Sharing the field among bonds: the XYZ model in a field on an infinite stub chain

Each site has a spin ½ with Pauli matrices X, Y, Z, and a string is a product of these. H is the sum of h over all shifts of the site numbers by multiples of 3. Enclose the ground-state energy per cell, e₀, for
  (a) h = −5X₁X₂ − 3X₁X₃ + Z₁Z₃ − 5X₃X₄ − Y₃Y₄ + 2Z₃Z₄ − 2Z₁ − 8Z₂ − 8Z₃
  (b) h = −5X₁X₂ + Y₁Y₂ − Z₁Z₂ − 2X₁X₃ − Y₁Y₃ − Z₁Z₃ − 2X₃X₄ + Y₃Y₄ − Z₃Z₄ − 4Z₁ − 4Z₂ − 3Z₃
  (c) h = −2X₁X₂ − Y₁Y₂ + Z₁Z₂ − 2X₁X₃ − Y₁Y₃ − 3X₃X₄ − Y₃Y₄ − Z₃Z₄ − 2Z₁ − 2Z₂ − 8Z₃
  (d) h = −4X₁X₂ − Y₁Y₂ + 4X₁X₃ − Z₁Z₃ − 2X₃X₄ − 4Z₁ − 4Z₂ − 2Z₃

Bounds are rounded outwards (lower ones down, upper ones up). Percentages come from the rounded numbers as printed.

(a) Giving each term its own lowest eigenvalue, e₀ ≥ −35. On one bond, ZZ = q = ±1 is conserved, so YY = −qXX and the second Z is q times the first. That leaves two anticommuting strings, so xXX + yYY + zZZ with fields −b and −b′ has the lowest level qz − √((x − qy)² + (b + qb′)²), listed below for q = 1 and then −1. Each site's field may be divided among its bonds so as to raise the total. Split h, up to shifts, into the left sides of
  −5X₁X₂ − 8Z₂ ≥ min(−√(5² + 8²), −√(5² + 8²)) = −√89
  −3X₁X₃ + Z₁Z₃ − Z₁ − 3Z₃ ≥ min(1 − √(3² + 4²), −1 − √(3² + 2²)) = −1 − √13
  −5X₃X₄ − Y₃Y₄ + 2Z₃Z₄ − 5Z₃ − Z₄ ≥ min(2 − √(4² + 6²), −2 − √(6² + 4²)) = −2 − 2√13
So e₀ ≥ −3 − 3√13 − √89 ≥ −23.2507.

For an upper bound, take these blocks side by side (unnormalized, with Z = 1 on ↑), repeated every three sites:
  4|↑⟩ − |↓⟩ on site 2, with ⟨X₂⟩ = −8/17, ⟨Z₂⟩ = 15/17
  5|↑↑⟩ − 6|↑↓⟩ − 3|↓↑⟩ + 2|↓↓⟩ on sites 3 and 4, with ⟨X₃⟩ = −27/37, ⟨Z₃⟩ = 24/37, ⟨X₄⟩ = −36/37, ⟨Z₄⟩ = −3/37, ⟨X₃X₄⟩ = 28/37, ⟨Y₃Y₄⟩ = 8/37, ⟨Z₃Z₄⟩ = −8/37
A term's mean is the product of its parts' means in the blocks. This gives ⟨h⟩ = −5·(−36/37)·(−8/17) − 3·(−36/37)·(−27/37) + (−3/37)·(24/37) − 5·(28/37) − 8/37 + 2·(−8/37) − 2·(−3/37) − 8·(15/17) − 8·(24/37) ≤ −20.9902.

Hence −23.2507 ≤ e₀ ≤ −20.9902, a gap of 11% of the trial energy's depth below the spectrum's mean (at 0). A ring of 12 sites gives −21.179 (uncertified).

(b) Term by term, e₀ ≥ −26. Split h, up to shifts, into the left sides of
  −5X₁X₂ + Y₁Y₂ − Z₁Z₂ − (5/2)Z₁ − 4Z₂ ≥ min(−1 − √(6² + (13/2)²), 1 − √(4² + (3/2)²)) = −1 − √313/2
  −2X₁X₃ − Y₁Y₃ − Z₁Z₃ − (1/2)Z₁ − (1/2)Z₃ ≥ min(−1 − √(1² + 1²), 1 − √(3² + 0²)) = −1 − √2
  −2X₃X₄ + Y₃Y₄ − Z₃Z₄ − (5/2)Z₃ − Z₄ ≥ min(−1 − √(3² + (7/2)²), 1 − √(1² + (3/2)²)) = −1 − √85/2
So e₀ ≥ −3 − √2 − √85/2 − √313/2 ≥ −17.8699.

For an upper bound, take the state, repeated every three sites:
  7|↑↑↑⟩ + 2|↑↓↓⟩ + |↓↓↑⟩ on sites 3, 4 and 5, with ⟨X₃⟩ = ⟨Y₃⟩ = ⟨X₄⟩ = ⟨Y₄⟩ = 0, ⟨Z₃⟩ = ⟨Z₄Z₅⟩ = 26/27, ⟨Z₄⟩ = 22/27, ⟨Z₅⟩ = ⟨Z₃Z₄⟩ = 23/27, ⟨X₃X₄⟩ = 7/27, ⟨Y₃Y₄⟩ = −7/27, ⟨X₄X₅⟩ = 14/27, ⟨Y₄Y₅⟩ = −14/27
This gives ⟨h⟩ = −5·(14/27) − 14/27 − 26/27 − (22/27)·(26/27) − 2·(7/27) − 7/27 − 23/27 − 4·(22/27) − 4·(23/27) − 3·(26/27) ≤ −16.0438.

Hence −17.8699 ≤ e₀ ≤ −16.0438, a gap of 11% of the trial energy's depth below the spectrum's mean (at 0). A ring of 12 sites gives −16.183.

(c) Term by term, e₀ ≥ −24. Split h, up to shifts, into the left sides of
  −2X₁X₂ − Y₁Y₂ + Z₁Z₂ − 2Z₁ − 2Z₂ ≥ min(1 − √(1² + 4²), −1 − √(3² + 0²)) = −4
  −2X₁X₃ − Y₁Y₃ − (1/2)Z₁ − 4Z₃ ≥ min(−√(1² + (9/2)²), −√(3² + (7/2)²)) = −√85/2
  −3X₃X₄ − Y₃Y₄ − Z₃Z₄ − 4Z₃ + (1/2)Z₄ ≥ min(−1 − √(2² + (7/2)²), 1 − √(4² + (9/2)²)) = −1 − √65/2
So e₀ ≥ −5 − √65/2 − √85/2 ≥ −13.6410.

For an upper bound, take these blocks side by side, repeated every three sites:
  4|↑↑⟩ + 3|↑↓⟩ + 3|↓↑⟩ + |↓↓⟩ on sites 1 and 2, with ⟨X₁⟩ = 6/7, ⟨Y₁⟩ = 0, ⟨Z₁⟩ = ⟨Z₂⟩ = 3/7, ⟨X₁X₂⟩ = 26/35, ⟨Y₁Y₂⟩ = 2/7, ⟨Z₁Z₂⟩ = −1/35
  4|↑⟩ + |↓⟩ on site 3, with ⟨X₃⟩ = 8/17, ⟨Y₃⟩ = 0, ⟨Z₃⟩ = 15/17
This gives ⟨h⟩ = −2·(26/35) − 2/7 − 1/35 − 2·(6/7)·(8/17) − 3·(8/17)·(6/7) − (15/17)·(3/7) − 2·(3/7) − 2·(3/7) − 8·(15/17) = −7716/595 ≤ −12.9680.

Hence −13.6410 ≤ e₀ ≤ −12.9680, a gap of 5.2% of the trial energy's depth below the spectrum's mean (at 0). A ring of 12 sites gives −13.060.

(d) Term by term, e₀ ≥ −22. Split h, up to shifts, into the left sides of
  −4X₁X₂ − Y₁Y₂ − Z₁ − 4Z₂ ≥ min(−√(3² + 5²), −√(5² + 3²)) = −√34
  4X₁X₃ − Z₁Z₃ − 2Z₁ − (3/2)Z₃ ≥ min(−1 − √(4² + (7/2)²), 1 − √(4² + (1/2)²)) = −1 − √113/2
  −2X₃X₄ − (1/2)Z₃ − Z₄ ≥ min(−√(2² + (3/2)²), −√(2² + (1/2)²)) = −5/2
So e₀ ≥ −7/2 − √34 − √113/2 ≥ −14.6461.

For an upper bound, take the state, repeated every three sites:
  6|↑↑↑⟩ − |↑↓↓⟩ − 2|↓↑↓⟩ + |↓↓↑⟩ on sites 1, 2 and 3, with ⟨X₁⟩ = ⟨X₃⟩ = 0, ⟨Z₁⟩ = ⟨Z₃⟩ = 16/21, ⟨Z₂⟩ = ⟨Z₁Z₃⟩ = 19/21, ⟨X₁X₂⟩ = 8/21, ⟨X₁X₃⟩ = −13/21, ⟨Y₁Y₂⟩ = −4/21
This gives ⟨h⟩ = −4·(8/21) + 4/21 + 4·(−13/21) − 19/21 − 4·(16/21) − 4·(19/21) − 2·(16/21) = −271/21 ≤ −12.9047.

Hence −14.6461 ≤ e₀ ≤ −12.9047, a gap of 13% of the trial energy's depth below the spectrum's mean (at 0). A ring of 12 sites gives −13.424.